Quantum Max Cut on a graph with 10 vertices and 15 edges, with weights

On 10 qubits, hᵢⱼ = (1 − SWAPᵢⱼ)/2 projects on a singlet. Bound the top eigenvalue λ of Σ w hᵢⱼ over the 15 edges:
w = 3 on 1–2, 6–7, 9–10
w = 2 on 1–8, 2–3, 2–8, 4–9, 5–6, 6–8, 7–8, 8–9, 8–10
w = 1 on 3–4, 3–5, 4–5

Bounds are rounded outwards (lower ones down, upper ones up). Percentages come from the printed bounds, and the share of λ that the matching achieves is rounded down.

Any state's score bounds λ from below. A maximum cut, {1,3,4,6,8,10} | {2,5,7,9}, misses 1–8, 3–4, 6–8, 8–10, and scores 23/2 as a product state. Singlets on the matching 1–2, 3–5, 4–9, 6–7, 8–10 leave 1/4 on the other edges, and score 11 + 19/4 = 15.75.

From above, a star of d edges has Σh ≤ (d+1)/2, so the positive parts of 2⟨h⟩ − 1 form a fractional matching. Its dual, yᵢ + yⱼ ≥ w with y = 3/2 on {1,2,6,7,9,10} and 1/2 on {3,4,5,8}, gives λ ≤ (30 + 11)/2 = 20.5.

Squares of Hermitian operators are nonnegative, and expand by h² = h and {hᵢⱼ, hᵢₖ} = (hᵢⱼ + hᵢₖ − hⱼₖ)/2. Images are under the 6 symmetries generated by (4 5)(6 9)(7 10) and (1 7)(2 6)(3 5).
  (4 − 2h₁,₂ − 3h₂,₃)² = 16 − 9h₁,₂ − 12h₂,₃ − 3h₁,₃, weight 31, 3 images
  (7 − 5h₂,₃ − 3(h₃,₄ + h₃,₅))² = 49 − 30h₂,₃ − 21(h₃,₄ + h₃,₅) − 7.5(h₂,₄ + h₂,₅) − 4.5h₄,₅, weight 6, 3 images
  (3 − 2(h₁,₂ + h₁,₈ + h₂,₈))² = 9 − 6(h₁,₂ + h₁,₈ + h₂,₈), weight 93, 3 images
The weighted sum is ≥ 0, with constant 3×31×16 + 3×6×49 + 3×93×9 = 4881. Dropping non-edges, each coefficient of −h should reach 279w:
  1–2, 6–7, 9–10: 31×9 + 93×6 = 837
  1–8, 7–8, 8–10: 93×6 = 558
  2–3, 4–9, 5–6: 31×12 + 6×30 = 552, short by 6 each
  2–8, 6–8, 8–9: 93×6 = 558
  3–4, 3–5, 4–5: 2×6×21 + 6×4.5 = 279
Since h ≤ 1, λ ≤ (4881 + 18)/279 < 17.5592.

Diagonalization certifies 16.51728 ≤ λ ≤ 16.51729. Measured from the lower end, the stars are 24% off and these squares 6.3%. At level k of a hierarchy, a semidefinite program finds the best sum of squares of degree-k polynomials in Paulis or swaps:
  Pauli level 1 (12 moments): λ ≤ 21.2997, 29% off
  swap level 1 (132 moments): λ ≤ 16.8253, 1.9% off
  Pauli level 2 (132 moments): λ ≤ 16.6049, 0.53% off
  swap level 1 plus products of two edges (396 moments, 0.3 s): λ ≤ 16.51734, <0.001% off

Uncertified ⟨h⟩ at swap level 1 (in brackets, one of several top eigenstates, symmetrized), for one edge of each symmetry class: 0.65 (0.76) on 1–2, 0.60 (0.49) on 1–8, 0.76 (0.68) on 2–3, 0.23 (0.21) on 2–8, 0.48 (0.46) on 3–4.

Total spin 5 scores 0. For each lower total spin S, the top eigenvalue, and its bound from swap level 1 with ⟨hS²⟩ = S(S+1)⟨h⟩ imposed:
  S = 4, irrep [9,1], dimension 10 − 1 = 9: x/2 ≈ 7.112, where x³ − 26x² + 190x − 320 = 0; bound 7.113
  S = 3, irrep [8,2], dimension 45 − 10 = 35: 10.481; bound 11.274
  S = 2, irrep [7,3], dimension 120 − 45 = 75: 14.601; bound 14.932
  S = 1, irrep [6,4], dimension 210 − 120 = 90: 16.161; bound 16.597
  S = 0, irrep [5,5], dimension 252 − 210 = 42: 16.517; bound 16.683
Only S = 0 and 1 have bounds reaching λ.

By the printed squares alone, the matching achieves 15.75/17.5592 ≥ 89.6% of λ.